Which orbitals give the best lower bound from a few operators: 6 electrons in 5 orbitals of formyl chloride

Formyl chloride (CHClO, SMILES O=CCl). Bond lengths in Å: O–C 1.18; C–H 1.10. We keep 6 electrons in 5 atom-centred combinations of RHF/6-31G orbitals, and freeze the other 26. They are 1 = sp(O), 2 = sp(C→H), 3 = s(H), 4 = p(O), 5 = p(C).

Let a_p and b_p remove an up and a down electron from orbital p, and E_pq = a_p†a_q + b_p†b_q. Then H = Σ h_pq E_pq + ½ Σ (pq|rs) (E_pq E_rs − δ_qr E_ps) is defined by these rounded integrals, with h_pq = h_qp and (pq|rs) = (qp|rs) = (rs|pq). Any others are set to zero. That can drop small repulsion integrals, apart from their mean field, which we add to h. With that and the rounding, this H is only a model of the active space. Energies are in millihartree.
h11 = −3389, h22 = −2646, h33 = −1986, h44 = −3081, h55 = −2442, h12 = 36, h13 = −12, h23 = −415, h45 = −146
(11|11) = 887, (11|22) = 311, (11|33) = 230, (11|44) = 753, (11|55) = 324, (22|22) = 836, (22|33) = 499, (22|44) = 347, (22|55) = 631, (33|33) = 793, (33|44) = 248, (33|55) = 376, (44|44) = 818, (44|55) = 369, (55|55) = 631
(12|12) = 4, (13|13) = 3, (14|14) = 116, (15|15) = 3, (23|23) = 13, (25|25) = 81, (35|35) = 4, (45|45) = 5
(11|12) = 4, (11|13) = 7, (11|23) = −12, (11|45) = −16, (22|13) = −6, (22|23) = 8, (22|45) = −10, (33|13) = −10, (33|23) = 25, (33|45) = −4, (44|13) = 3, (44|23) = −12, (44|45) = −9, (55|13) = −6, (55|23) = −7, (55|45) = −3
(12|13) = −2, (14|15) = −9, (14|24) = −4, (14|25) = 7, (14|35) = 2, (15|25) = −8, (24|25) = −6, (25|35) = 4

E₀ is the lowest energy of this finite-basis H for 6 electrons with total spin 0. ⟨H⟩ is linear in the moments γ_pq = ⟨E_pq⟩ and Γ(pq|rs) = ⟨E_pq E_rs⟩ − δ_qr γ_ps, the spin-free one- and two-electron reduced density matrices (RDMs). As H is real, we can take the state to be real, with γ_pq = γ_qp and Γ(pq|rs) = Γ(rs|pq) = Γ(qp|sr). Minimizing ⟨H⟩ over all values of the moments that meet a chosen set of necessary conditions is a semidefinite program, and gives a lower bound (the variational 2-RDM method, or bootstrap).

Our operators are the excitations E_pq, the triplet excitations M_pq = √6 b_p†a_q, the singlet pairs S_pq = b_q a_p + b_p a_q, the triplet pairs T_pq = √6 a_q a_p, the hole pairs S† and T†, and c_p = √2 a_p and c†. The square roots only clear fractions. Averaging a state over all directions of its spin leaves γ and Γ unchanged, so we always do so, for trial states too. Then γ and Γ determine the averages of our operators' products. Normal ordering gives
⟨M_pq†M_rs⟩ = 3δ_pr γ_qs − Γ(qp|rs) − 2Γ(qs|rp)
⟨S_pq†S_rs⟩ = Γ(pr|qs) + Γ(ps|qr)
For holes, add 2δ_pq w_rs + 2δ_rs w_pq − δ_ps w_rq − δ_rq w_ps to each Γ(pq|rs), where w = δ − γ.

The N-representability conditions that we impose are:
- Sum rules, two for the number of electrons and one for the total spin: Σ γ_pp = 6, Σ_r Γ(pq|rr) = 5γ_pq and Σ_r Γ(pr|rq) = −γ_pq.
- Box bounds: 0 ≤ γ_pp ≤ 2, 0 ≤ Γ(pp|qq) ≤ 4, and any other γ is within ±1 and Γ within ±2.
- ⟨A†A⟩ ≥ 0 for each single operator A above.
- The square O†O has ⟨O†O⟩ ≥ 0 for every real combination O of the operators in a chosen basis, so that their moment matrix ⟨A†B⟩ is positive semidefinite. It has a block for each type of operator, and the constant 1 counts as type E. Complete blocks give the P (S, T), Q (S†, T†) and G (E, M) conditions.

This H is small enough to diagonalize, so we do that first. To make a trial state, we take the main kets of the exact lowest state, and optimize and round their amplitudes. This trial state, which we don't normalize, gives an upper bound. In its kets, pq creates the singlet pair a_p†b_q† + a_q†b_p†, and pp creates a_p†b_p†.
ψ = 100|11 23 45⟩ + 97|11 22 45⟩ + 95|11 22 44⟩ + 87|11 23 44⟩ + 67|11 33 45⟩ + 56|11 33 44⟩ + 45|11 23 55⟩ + 42|11 22 55⟩ + 33|11 33 55⟩ + 7|11 25 34⟩ − 6|11 44 55⟩ + 6|13 22 44⟩ + 5|13 22 45⟩ − 4|12 33 44⟩ − 4|12 33 45⟩ − 4|22 44 55⟩ − 4|23 44 55⟩ − 3|33 44 55⟩ − 2|12 33 55⟩ + 2|13 22 55⟩
Its energy is U ≈ −11506.286, and its correlation energy, counted from the determinant of its most occupied natural orbitals, is 52. The orbitals hold 2.00, 1.17, 0.84, 1.21 and 0.80 electrons, each rounded separately. By the gap we mean U minus the lower bound, and by a gain or loss a rise or fall of the lower bound. We also solve with complete blocks beforehand, and use that bound and E₀ to judge our progress and decide when to stop.

We start with these operators in the basis:
Complete blocks: E, T†
The bound is then −11572.5.

A complete block is the same condition in any orbitals, but a few operators are not, and nor are the box bounds. We add up to 10 operators in these orbitals, and then start again in localized orbitals that span the same space. To set that budget, we made a first run in each set of orbitals, not shown here. Each could go past 8 operators while its gap was still large, but had to stop once it had 20 or more. They added 12 and 10 respectively. We took the smallest number, but at least 8. At each step we look for single operators or small groups that would rule out the current minimizer, and shortlist them, mainly by cheap estimates that use ψ. We try each candidate by solving again, and keep the one that raises the bound most per operator. Those that we show or work through are picked afterwards: the winner, and a sample that favours large gains and violations. Choices are made before rounding, and ties or very near ties are broken arbitrarily. Gains, losses and computed bounds follow from the rounded gaps, so a very small gain or loss shows as zero. Moments, matrix entries, weights and other diagnostics are each rounded from unrounded values, so they can disagree in the last digits, or show as zero when small. Numbers are computed in floating point unless they are called proved. Proved bounds are rounded outwards, and the windows between them come from the printed numbers, as do percentages. By the minimizer we mean the optimal moments, taken near their analytic centre if they aren't unique.

The dual solution is a certificate: it writes ⟨H⟩ as the bound plus nonnegative terms, such as weighted squares. A term's slack is its value in ψ, so the slacks add up to the gap and show where the bound, or ψ, falls short. In a tight certificate, an operator's square can therefore have a large weight only if the operator nearly annihilates ψ. A certificate's split into squares isn't unique, so squares that we quote in different places can come from different splits.

Step 1. The gap is 66.2. We try 22 candidates, and show 10.
Slack in each block or other part of the certificate, leaving out any that rounds to zero: E 66.
Terms with most slack, taking at most one from each block: the square of E55 + 0.86 E22 − 0.47 E54 − 1.11 + … with weight 158 has 21.
(a) The minimizer has Γ(44|44) = 0.460 (0.55 in ψ), γ44 = 1.214, γ45 = 0.870, γ55 = 0.80, Γ(44|45) = 0.578, Γ(44|55) = 0.78 and Γ(45|54) = 0.74. For O = S44† + 0.4 S45†,
⟨O†O⟩ = [4 − 4γ44 + 2Γ(44|44)] + 0.16[2 − γ44 − γ55 + Γ(44|55) + Γ(45|54)] + 0.8[2Γ(44|45) − 2γ45] = 0.064 + 0.241 − 0.467 = −0.162, against 0.005 in ψ.
Adding S44† and S45† gains 14.5.
(b) The minimizer has Γ(45|45) = −0.21 (0.27 in ψ; coefficient 5 in ⟨H⟩, counting every term with this moment), Γ(45|55) = 0.31 and Γ(55|55) = 0.04. For O = M45 − 0.7 M54 + 0.7 M55,
⟨O†O⟩ = [3γ55 − 2Γ(44|55) − Γ(45|54)] + 0.49[3γ44 − 2Γ(44|55) − Γ(45|54)] + 0.49[3γ55 − 3Γ(55|55)] + 4.2Γ(45|45) − 4.2Γ(45|55) − 0.98[3γ45 − 3Γ(45|55)] = 0.10 + 0.66 + 1.12 − 0.88 − 1.30 − 1.65 = −1.95, against 0.32 in ψ.
Adding M45, M54 and M55 gains 29.0.
(c) For O = S55 + 0.8 S44 − 0.7 S45,
⟨O†O⟩ = 2Γ(55|55) + 1.28Γ(44|44) + 0.49[Γ(44|55) + Γ(45|54)] + 3.2Γ(45|45) − 2.8Γ(45|55) − 2.24Γ(44|45) = 0.08 + 0.59 + 0.74 − 0.67 − 0.87 − 1.29 = −1.42, against 0.32 in ψ.
Adding S44, S45 and S55 gains 28.5.
Gains from other candidates: M44, M45 and M54 → 27.2; M45 and M55 → 18.5; S23 and S33 → 8.7; S45 and S55 → 12.1; S11† and S44† → 7.7; S11†, S44† and S55† → 8.3; S44†, S45† and S55† → 24.4.
We keep M45, M54 and M55. The operator M55 − 0.8 M54 takes an electron from the antibonding combination of p(C) and p(O), φ5 − 0.8φ4 (where φ_p is orbital p), which holds only 0.08 electrons. So its square averages to only 0.15 in ψ, against 2.0 for M55 alone. The new certificate has M55 in the square of M45 + 0.74 M55 − 0.32 M54, with weight 42, and its cross terms with M55 supply −59 of the coefficient −292 of γ45 in ⟨H⟩.

In tables, O combines the new operators, and perhaps some already in the basis, so that its square has a negative average at the minimizer.

Step 2. The gap is 37.2. We try 22 candidates, and show 7.
Terms with most slack: the square of E33 − 0.84 E22 + 0.62 E23 − 0.51 E32 + … with weight 152 has 14.
The off-diagonal moments that lower the minimizer's energy most, relative to ψ, are Γ(14|14) = −0.11 (−0.01 in ψ; coefficient 116 in ⟨H⟩), Γ(25|25) = −0.11 (−0.01 in ψ; coefficient 81 in ⟨H⟩) and Γ(23|23) = 0.14 (0.40 in ψ; coefficient 13 in ⟨H⟩).
add | O | ⟨O†O⟩ | in ψ | gain
M22, M23, M32 | M22 − M23 + 0.7 M32 | −0.84 | 0.28 | 21.1
M23 | M45 + 0.4 M55 − 0.3 M23 | −0.022 | 0.062 | 1.0
M23, M32, M33 | M23 + M33 − 0.7 M32 | −0.83 | 0.28 | 20.0
S22, S23, S33 | S23 − S33 − 0.7 S22 | −0.56 | 0.18 | 17.2
S23, S33 | S33 − 0.5 S23 | −0.083 | 0.041 | 8.4
S11†, S44† | S11† + 0.6 S44† | −0.18 | 0.072 | 6.9
S22†, S23† | S22† + 0.5 S23† | −0.083 | 0.041 | 6.9
We keep M22, M23 and M32. The operator M32 + 1.2 M22 puts an electron into the bonding combination of s(H) and sp(C→H), φ3 + 1.2φ2, which already holds 1.98 electrons. So its square averages to only 0.066 in ψ, against 1.8 for M32 alone. The new certificate has M32 in the square of M22 − 0.78 M23 + 0.51 M32 + 0.19 M55 + …, with weight 73, and its cross terms with M32 supply all of the coefficient −14 of Γ(23|55) in ⟨H⟩.

Step 3. The gap is 16.09. We try 22 candidates, and show 7.
(a) The minimizer has Γ(23|23) = 0.365 (0.395 in ψ; coefficient 13 in ⟨H⟩). For A = M23, B = M32, C = M33 and D = M22,
⟨A†A⟩ = 3γ33 − 2Γ(22|33) − Γ(23|32) = 0.765
⟨A†B⟩ = −3Γ(23|23) = −1.094, ⟨B†B⟩ = 3γ22 − 2Γ(22|33) − Γ(23|32) = 1.748
⟨A†C⟩ = −3Γ(23|33) = −1.131, ⟨B†C⟩ = 3γ23 − 3Γ(23|33) = 1.745, ⟨C†C⟩ = 3γ33 − 3Γ(33|33) = 1.756
⟨A†D⟩ = 3γ23 − 3Γ(22|23) = 1.147, ⟨B†D⟩ = −3Γ(22|23) = −1.730, ⟨C†D⟩ = −Γ(22|33) − 2Γ(23|32) = −1.720, ⟨D†D⟩ = 3γ22 − 3Γ(22|22) = 1.764
So O = A − B + 0.9C − 0.7D has ⟨O†O⟩ = −0.050, against 0.031 in ψ.
Adding M33 gains 0.84.
(b) The minimizer has Γ(11|45) = 1.75 (1.80 in ψ; coefficient −32 in ⟨H⟩). For A = S14† and B = S15†,
⟨A†A⟩ = 2 − γ11 − γ44 + Γ(11|44) + Γ(14|41) = 0.003
⟨A†B⟩ = −γ45 + Γ(11|45) + Γ(14|51) = −0.035, ⟨B†B⟩ = 2 − γ11 − γ55 + Γ(11|55) + Γ(15|51) = 0.029
So O = A + 0.7B has ⟨O†O⟩ = −0.032, against 0.0001 in ψ.
Adding S14† and S15† gains 0.86.
Gains from other candidates: S33, S45 and S55 → 2.33; S11†, S22† and S44† → 6.70; S11†, S22† and S55† → 2.91; S11† and S44† → 6.48; S22†, S23† and S44† → 1.57.
We keep S11† and S44†. To see why S11† and S44† go together, note that S11†|23 44 55⟩ = S44†|11 23 55⟩. These kets have amplitudes −4 and 45 in ψ, so they cancel in S11† + 0.089 S44†. Its square averages to 0.000008 in ψ, against 0.0023 for S11† alone. The new certificate has S44† in the square of S11† + 0.14 S44†, with weight 218.

Step 4. The gap is 9.61. We try 19 candidates, and show 11.
Slack by part: single operators 0.2, E 8.3, M 0.8, S† 0.1, T† 0.2.
Terms with most slack: the square of E25 + 0.69 E35 − 0.45 E24 + 0.44 E52 + … with weight 77 has 4.1.
(a) The minimizer has Γ(34|34) = −0.10 (0.00 in ψ; coefficient 0 in ⟨H⟩). For A = S23†, B = S33† and C = S44†,
⟨A†A⟩ = 2 − γ22 − γ33 + Γ(22|33) + Γ(23|32) = 1.16
⟨A†B⟩ = −2γ23 + 2Γ(23|33) = −1.16, ⟨B†B⟩ = 4 − 4γ33 + 2Γ(33|33) = 1.17
⟨A†C⟩ = 2Γ(24|34) = −0.02, ⟨B†C⟩ = 2Γ(34|34) = −0.19, ⟨C†C⟩ = 4 − 4γ44 + 2Γ(44|44) = 0.26
So O = A + B + 0.6C has ⟨O†O⟩ = −0.15, against 0.082 in ψ.
Adding S23† and S33† gains 1.60, and separately they gain 0.05 and 0.16.
(b) The minimizer has Γ(24|24) = −0.10 (−0.01 in ψ; coefficient 0 in ⟨H⟩). For A = S22†, B = S23† and C = S44†,
⟨A†A⟩ = 4 − 4γ22 + 2Γ(22|22) = 0.50
⟨A†B⟩ = −2γ23 + 2Γ(22|23) = −0.76, ⟨B†B⟩ = 2 − γ22 − γ33 + Γ(22|33) + Γ(23|32) = 1.16
⟨A†C⟩ = 2Γ(24|24) = −0.21, ⟨B†C⟩ = 2Γ(24|34) = −0.02, ⟨C†C⟩ = 4 − 4γ44 + 2Γ(44|44) = 0.26
So O = A + 0.6B + 0.6C has ⟨O†O⟩ = −0.17, against 0.090 in ψ.
Adding S22† and S23† gains 1.76, and separately they gain 0.22 and 0.05.
Gains from other candidates: M11 → 0.24; M12 → 0.10; M33 → 0.84; M44 → 0.61; S22 and S23 → 0.09; S13† → 0.12; S22† → 0.22; S22† and S45† → 0.92; S45† → 0.24.
We keep S22† and S23†. The operator S23† + 1.2 S22† puts an electron into the bonding combination of s(H) and sp(C→H), φ3 + 1.2φ2, which already holds 1.98 electrons. So its square averages to only 0.040 in ψ, against 1.1 for S23† alone. The new certificate has S23† in the square of S22† + 0.66 S23† + 0.19 S44† + 0.05 S11†, with weight 55, and its cross terms with S23† supply −144 of the coefficient −830 of γ23 in ⟨H⟩.

With 10 operators added, the bound is −11514.14 and the gap is 7.85.

The sum-of-squares certificate for the conditions that we chose, rounded to rational numbers and verified in exact arithmetic, proves E₀ ≥ −11514.15. These are some of its main squares:
weight | operator | slack
315 | E22 − 0.43 E23 − 0.35 E44 − 0.94 + … | 0.5
268 | E33 + 0.49 E23 − 0.36 E44 − 0.46 + … | 0.4
74 | M22 + 0.61 M32 − 0.6 M23 + 0.13 M45 + … | 0.5
The operator E22 − 1.2 E23 takes an electron from the antibonding combination of sp(C→H) and s(H), φ2 − 1.2φ3, which holds only 0.020 electrons. So its square averages to only 0.061 in ψ, against 1.8 for E22 alone.

With the trial state, we have proved −11514.15 ≤ E₀ ≤ −11506.28, a window of 7.87, or 15% of ψ's correlation energy. Our earlier diagonalization gave E₀ ≈ −11506.49, so the lower bound is off by 7.66 and the upper by 0.21.

Now take localized orbitals. In terms of the first set of orbitals χ, they are:
1 = sp(O) ≈ χ1
2 = σ(C–H) ≈ 0.77χ2 + 0.64χ3
3 = π(O–C) ≈ 0.80χ4 + 0.60χ5
4 = π*(O–C) ≈ 0.60χ4 − 0.80χ5
5 = σ*(C–H) ≈ 0.64χ2 − 0.77χ3
The integrals are rounded afresh, so E₀ may change a little:
h11 = −3390, h22 = −2784, h33 = −2990, h44 = −2532, h55 = −1846, h12 = 32, h15 = −22, h25 = −249, h34 = −266
(11|11) = 886, (11|22) = 266, (11|33) = 582, (11|44) = 494, (11|55) = 276, (22|22) = 709, (22|33) = 369, (22|44) = 446, (22|55) = 642, (33|33) = 578, (33|44) = 530, (33|55) = 362, (44|44) = 549, (44|55) = 427, (55|55) = 635
(13|13) = 66, (14|14) = 53, (15|15) = 6, (23|23) = 16, (24|24) = 38, (25|25) = 156, (34|34) = 166, (35|35) = 10, (45|45) = 23
(11|12) = 4, (11|15) = 20, (11|25) = 42, (11|34) = 210, (22|12) = −6, (22|15) = −9, (22|25) = 25, (22|34) = −106, (33|12) = −4, (33|15) = 8, (33|25) = 75, (33|34) = 90, (44|12) = −5, (44|15) = 5, (44|25) = 102, (44|34) = 3, (55|12) = −4, (55|15) = −6, (55|25) = −10, (55|34) = −88
(12|25) = −4, (12|34) = 3, (13|14) = 57, (13|24) = −2, (13|45) = 2, (14|23) = 5, (14|24) = −10, (14|35) = 4, (14|45) = −4, (15|25) = 2, (15|34) = 8, (23|24) = −24, (23|35) = 11, (23|45) = −17, (24|35) = −16, (24|45) = 26, (25|34) = −36, (35|45) = −13

As before, we first diagonalize H, solve with complete blocks, and make a trial state:
ψ = 200|11 22 33⟩ − 39|11 22 44⟩ − 17|11 33 55⟩ − 6|11 22 34⟩ − 5|11 23 45⟩ − 5|22 33 44⟩ − 4|11 33 44⟩ + 4|11 44 55⟩ − 2|12 33 44⟩ + |11 25 44⟩ + |11 34 55⟩
Its energy is U ≈ −11501.562, and its correlation energy, counted from its first ket, is 51. The orbitals hold 2.00, 1.98, 1.92, 0.08 and 0.02 electrons.

With the same starting basis, the bound is −11547.3.

Step 1. The gap is 45.7. We try 22 candidates, and show 8.
Off the diagonal, the energy is lowered most by Γ(34|34) = −0.62 (−0.37 in ψ; coefficient 166 in ⟨H⟩), Γ(25|25) = −0.36 (−0.17 in ψ; coefficient 156 in ⟨H⟩), Γ(14|14) = −0.21 (−0.05 in ψ; coefficient 53 in ⟨H⟩) and γ34 = −0.031 (−0.046 in ψ; coefficient −532 in ⟨H⟩).
add | O | ⟨O†O⟩ | in ψ | gain
M34, M43 | M34 − 0.3 M43 | −0.64 | 0.067 | 16.6
S11, S55 | S55 + 0.1 S11 | −0.020 | 0.069 | 0.5
S22, S55 | S55 + 0.2 S22 | −0.13 | 0.052 | 9.8
S33, S44 | S44 + 0.3 S33 | −0.42 | 0.047 | 16.3
S11†, S44† | S11† + 0.1 S44† | −0.049 | 0.022 | 3.2
S22†, S33†, S44† | S33† + 0.5 S22† + 0.4 S44† | −0.68 | 0.15 | 18.6
S22†, S44† | S22† + 0.1 S44† | −0.057 | 0.054 | 2.4
S33†, S44† | S33† + 0.3 S44† | −0.43 | 0.042 | 15.1
We keep M34 and M43. Note that M34|11 22 44⟩ = −M43|11 22 33⟩. These kets have amplitudes −39 and 200 in ψ, so they cancel in M34 − 0.2 M43. Its square averages to 0.0042 in ψ, against 0.22 for M34 alone. The new certificate has M43 in the square of M34 − 0.21 M43, with weight 40, and its cross terms with M43 supply 51 of the coefficient 166 of Γ(34|34) in ⟨H⟩.

Step 2. The gap is 29.11. We try 22 candidates, and show 9.
Slack by part: box bounds 0.6, single operators 4.7, E 23.0, M 0.2, T† 0.6.
Terms with most slack: the square of E25 − 0.2 E34 + 0.18 E52 − 0.19 + … with weight 421 has 8; the square of S22† with weight 65 has 2.0.
(a) The minimizer has Γ(34|44) = 0.041 (0.012 in ψ; coefficient 6 in ⟨H⟩), Γ(33|44) = 0.034 (0.009 in ψ), Γ(34|34) = −0.397 (−0.374 in ψ; coefficient 166 in ⟨H⟩), γ33 = 1.91, γ34 = −0.024, γ44 = 0.105, Γ(34|43) = −0.005 and Γ(44|44) = 0.075. For O = M34 + 0.6 M44 − 0.2 M43,
⟨O†O⟩ = [3γ44 − 2Γ(33|44) − Γ(34|43)] + 0.36[3γ44 − 3Γ(44|44)] + 0.04[3γ33 − 2Γ(33|44) − Γ(34|43)] − 3.6Γ(34|44) + 1.2Γ(34|34) − 0.24[3γ34 − 3Γ(34|44)] = 0.252 + 0.032 + 0.227 − 0.148 − 0.476 + 0.047 = −0.066, against 0.0087 in ψ.
Adding M44 gains 1.51.
(b) The minimizer has Γ(25|25) = −0.36 (−0.17 in ψ; coefficient 156 in ⟨H⟩), Γ(35|35) = −0.16 (0.00 in ψ; coefficient 10 in ⟨H⟩), Γ(22|22) = 1.93, Γ(23|23) = −0.02, Γ(33|33) = 1.91 and Γ(55|55) = 0. For O = S55 + 0.2 S22 + 0.1 S33,
⟨O†O⟩ = 2Γ(55|55) + 0.08Γ(22|22) + 0.02Γ(33|33) + 0.8Γ(25|25) + 0.4Γ(35|35) + 0.08Γ(23|23) = 0.000 + 0.154 + 0.038 − 0.288 − 0.064 − 0.002 = −0.162, against 0.090 in ψ.
Adding S22, S33 and S55 gains 9.38.
(c) The minimizer has γ22 = 1.97, γ55 = 0.033, Γ(22|55) = 0.03 and Γ(25|52) = 0.03. For O = M25 − 0.2 M52,
⟨O†O⟩ = [3γ55 − 2Γ(22|55) − Γ(25|52)] + 0.04[3γ22 − 2Γ(22|55) − Γ(25|52)] + 1.2Γ(25|25) = 0.01 + 0.23 − 0.43 = −0.19, against 0.081 in ψ.
Adding M25 and M52 gains 12.52, and separately they gain 0.62 and 0.12.
Gains from other candidates: M15 → 0.11; M25 → 0.62; M33 → 1.67; S22 and S55 → 9.13; S11† and S44† → 3.35; S22† and S55† → 9.97.
We keep M25 and M52. Note that M25|11 33 55⟩ = −M52|11 22 33⟩. These kets have amplitudes −17 and 200 in ψ, so they cancel in M25 − 0.085 M52. Its square averages to 0.0038 in ψ, against 0.047 for M25 alone. The new certificate has M52 in the square of M25 − 0.17 M34 − 0.11 M52 + 0.05 M43, with weight 101, and its cross terms with M52 supply 66 of the coefficient 156 of Γ(25|25) in ⟨H⟩.

Step 3. The gap is 16.59. We try 22 candidates, and show 7.
Slack by part: single operators 0.5, E 15.3, M 0.5, T† 0.3.
Terms with most slack: the square of E14 + 0.63 E13 − 0.32 E24 + 0.18 E31 + … with weight 217 has 4.8.
(a) The minimizer has Γ(14|14) = −0.21 (−0.05 in ψ; coefficient 53 in ⟨H⟩), Γ(34|34) = −0.400 (−0.374 in ψ; coefficient 166 in ⟨H⟩), Γ(11|11) = 1.98, Γ(13|13) = −0.03, Γ(33|33) = 1.91 and Γ(44|44) = 0.075. For O = S44 + 0.2 S33 + 0.1 S11,
⟨O†O⟩ = 2Γ(44|44) + 0.08Γ(33|33) + 0.02Γ(11|11) + 0.8Γ(34|34) + 0.4Γ(14|14) + 0.08Γ(13|13) = 0.150 + 0.153 + 0.040 − 0.320 − 0.084 − 0.002 = −0.063, against 0.027 in ψ.
Adding S11, S33 and S44 gains 2.11.
(b) The minimizer has γ34 = −0.023 (−0.046 in ψ; coefficient −532 in ⟨H⟩), γ33 = 1.907 (1.923 in ψ), γ44 = 0.11, Γ(33|33) = 1.907, Γ(33|34) = −0.064, Γ(33|44) = 0.03 and Γ(34|43) = −0.01. For O = M33 − 0.4 M34,
⟨O†O⟩ = [3γ33 − 3Γ(33|33)] + 0.16[3γ44 − 2Γ(33|44) − Γ(34|43)] − 0.8[3γ34 − 3Γ(33|34)] = 0.000 + 0.045 − 0.098 = −0.053, against 0.020 in ψ.
Adding M33 gains 2.17.
(c) The minimizer has Γ(14|14) = −0.21 (−0.05 in ψ; coefficient 53 in ⟨H⟩) and Γ(11|44) = 0.20 (0.16 in ψ). For A = M14, B = M24 and C = M41,
⟨A†A⟩ = 3γ44 − 2Γ(11|44) − Γ(14|41) = 0
⟨A†B⟩ = −2Γ(12|44) − Γ(14|42) = 0.02, ⟨B†B⟩ = 3γ44 − 2Γ(22|44) − Γ(24|42) = 0.04
⟨A†C⟩ = −3Γ(14|14) = 0.62, ⟨B†C⟩ = −3Γ(14|24) = −0.09, ⟨C†C⟩ = 3γ11 − 2Γ(11|44) − Γ(14|41) = 5.65
So O = A − 0.3B − 0.1C has ⟨O†O⟩ = −0.081, against 0.032 in ψ.
Adding M14, M24 and M41 gains 2.54, though none of them helps alone.
Gains from other candidates: M15 → 0.13; S11†, S33† and S44† → 3.59; S11† and S44† → 3.20; S22†, S33† and S44† → 1.79.
We keep M33, which flips the spin in π(O–C). The new certificate has M33 in the square of M34 − 0.46 M33 − 0.32 M25 − 0.19 M43 + …, with weight 51, and its cross terms with M33 supply −141 of the coefficient −532 of γ34 in ⟨H⟩.

Steps 4 and 5, showing only what we keep:
step | gap | add | O | ⟨O†O⟩ | in ψ | gain
4 | 14.42 | S11†, S44† | S11† + 0.1 S44† | −0.045 | 0.022 | 3.09
5 | 11.33 | S22†, S33†, S55† | S22† + 0.9 S33† + 0.3 S44† + 0.2 S55† | −0.37 | 0.094 | 4.35

With 10 operators added, the bound is −11508.54 and the gap is 6.98.

The sum-of-squares certificate for the conditions that we chose, rounded to rational numbers and verified in exact arithmetic, proves E₀ ≥ −11508.55. These are some of its main squares:
weight | operator | slack
374 | E25 − 0.15 E55 + 0.14 E44 − 0.12 E34 + … | 0.3
261 | E22 + 0.99 E55 − 0.87 E34 − 2.62 + … | 0.6
64 | E44 + 0.93 E33 − 0.68 E34 − 1.9 + … | 0.4

With the trial state, we have proved −11508.55 ≤ E₀ ≤ −11501.56, a window of 6.99, or 14% of ψ's correlation energy. Our earlier diagonalization gave E₀ ≈ −11501.85, so the lower bound is off by 6.70 and the upper by 0.29.

Each set of orbitals has its own trial state, and complete blocks would leave them gaps of 2.273 and 2.265. So to compare them, we give how far each gap is above that:
operators added, at most | atom-centred orbitals | localized orbitals
0 | 63.9 | 43.4
2 | 63.9 | 26.84
4 | 34.9 | 14.32
6 | 13.82 | 12.15
8 | 7.34 | 9.06
10 | 5.58 | 4.71